30 + 12 unequal charges on the sphere S² with the logarithmic repulsion −ln r

42 classical particles lie on the unit sphere in ℝ³: 30 of kind A with charge q = 1 and 12 of kind B with charge q = 4. A pair at chord distance r has the energy qq′ times −ln r. Enclose the lowest total energy E₀.

Bounds are rounded outwards (lower ones down, upper ones up). Unless stated otherwise, gaps come from the printed bounds.

With t = x·y = 1 − r²/2, two unit charges have f(t) = −½ ln(2 − 2t). The zonal polynomials of S² are P₁ = t, P₂ = (3t² − 1)/2, P₃ = (5t³ − 3t)/2, P₄ = (35t⁴ − 30t² + 3)/8, … By the addition theorem, Σ_ij z_i z_j P_k(t_ij) ≥ 0 for any weights z.

First take z = q. Then any h = Σ c_k P_k ≤ f with c₁, c₂, … ≥ 0 gives E₀ ≥ [6084c₀ − 222h(1)]/2, as Σq = 78 and Σq² = 222. That is the Delsarte–Yudin problem for M = 1014/37 ≈ 27.405 equal particles. If their low multipoles vanished, a particle's partners would have Σ t^j = M⟨t^j⟩ − 1, with the uniform average ⟨t^j⟩, that is −1, 8.1351, −1, 4.4811, −1, 2.9151, … The best h of degree m touches f at the nodes t of their Gauss or Radau rule, with weights w, and proves 111 Σ w f. The table skips some m, and uses the unrounded t and w.
m | t (w) | f(t) | lower bound
1 | −0.038 (26.41) | −0.3652 | −1071
2 | −1 (6.57), 0.281 (19.83) | −0.6931, −0.1817 | −906
3 | −0.597 (13.09), 0.511 (13.32) | −0.5805, 0.01118 | −826.8
4 | −1 (2.89), −0.326 (13.35), 0.614 (10.17) | −0.6931, −0.4876, 0.1291 | −799.3
5 | −0.789 (7.14), −0.060 (11.5), 0.686 (7.76) | −0.6373, −0.3758, 0.2325 | −784.7
8 | −1 (0.77), −0.794 (4.68), −0.342 (7.45), 0.236 (7.91), 0.745 (5.6) | −0.6931, −0.6389, −0.4935, −0.2122, 0.3359 | −776.78

A single h touches f at the same t for all pairs, whatever their charges. Instead give pairs of the kinds a and b their own h_ab = c_ab + Σ G_k[a, b] P_k ≤ f. If the matrices G_k are positive semidefinite, each multipole term T_k = ½ Σ_ij q_i q_j G_k[a_i, a_j] P_k(t_ij) is nonnegative, and E is a constant plus Σ_pairs qq′(f − h_ab) + Σ T_k. A certificate of degree 4, checked in interval arithmetic, is
h_AA = −0.23012 + 0.6725 P₁ + 0.2971 P₂ + 0.1509 P₃ + 0.0631 P₄
h_AB = −0.23108 + 0.6564 P₁ + 0.2758 P₂ + 0.1247 P₃ + 0.0432 P₄
h_BB = −0.23445 + 0.6407 P₁ + 0.2561 P₂ + 0.1042 P₃ + 0.0301 P₄
The G_k pass an exact positivity test, with determinants 9.8×10⁻⁶, 2.2×10⁻⁵, 0.00017, 3.3×10⁻⁵. The constant is qq′c_ab for each pair, less ½q² Σ_k G_k[a, a] for each particle:
E₀ ≥ 435 × (−0.23012) + 1440 × (−0.23108) + 1056 × (−0.23445) − 15 × 1.1836 − 96 × 1.0311 = −797.1762.

Semidefinite programs give the best certificates. The middle columns are the dual optimum's nearest shell with at least 0.05 partners, as t (partners), and are uncertified.
degree | A around A | A around B | B around B | lower bound | seconds
1 | 0.011 (29) | −0.029 (30) | −0.071 (11) | −1070 | 0.07
2 | 0.348 (22.76) | 0.293 (21.88) | 0.234 (8.46) | −905 | 0.1
4 | 0.703 (13.49) | 0.626 (9.79) | 0.542 (4.93) | −797.1 | 0.2
7 | 0.859 (7.56) | 0.747 (4.62) | 0.629 (3.91) | −772.02 | 0.3
11 | 0.903 (3.61) | 0.783 (5.35) | 0.625 (2.94) | −768.680 | 0.5
18 | 0.909 (2.94) | 0.793 (5.24) | 0.637 (2.38) | −768.181 | 0.98
24 | 0.909 (2.97) | 0.794 (5.14) | 0.637 (2.45) | −768.178 | 1.5

The best of 800 numerical descents (point group C1) has its nearest pairs in these ranges (up to four in a row).
pairs | t (partners) | energy of all such pairs
A around A | 0.93 to 0.84 (2.93), 0.75 to −0.99 (26.07) | −97.024
A around B | 0.82 to 0.74 (5.17), 0.67 to −0.03 (11), −0.09 to −1 (13.83) | −338.766
B around B | 0.65 to 0.61 (2.33), 0.33 to 0.18 (1.83), 0.11 (0.17), 0.04 to −0.17 (2.5) | −332.227
So −768.178 ≤ E₀ ≤ −768.017. Relative to the correlation energy (the 201.9 saved over random positions), the gap is 4.3% with a single h of degree 8, and with matrices 150% at degree 1, 68% at 2, 14% at 4, 2.0% at 7, 0.33% at 11, 0.081% at 18 and 0.080% at 24.

From unrounded values, the last gap comes from f − h on AB pairs (25%), f − h on AA pairs (16%), T₁₂ (7%), T₁₃ (7%) and other terms, each no larger (45% in all). In the degree-24 certificate, the top eigenvectors of G₁, G₂, …, times the charges, weight a B 3.85, 3.54, 3.11, 2.57, 1.94, 1.27, 0.58, −0.08 times as much as an A, against the charge ratio 4.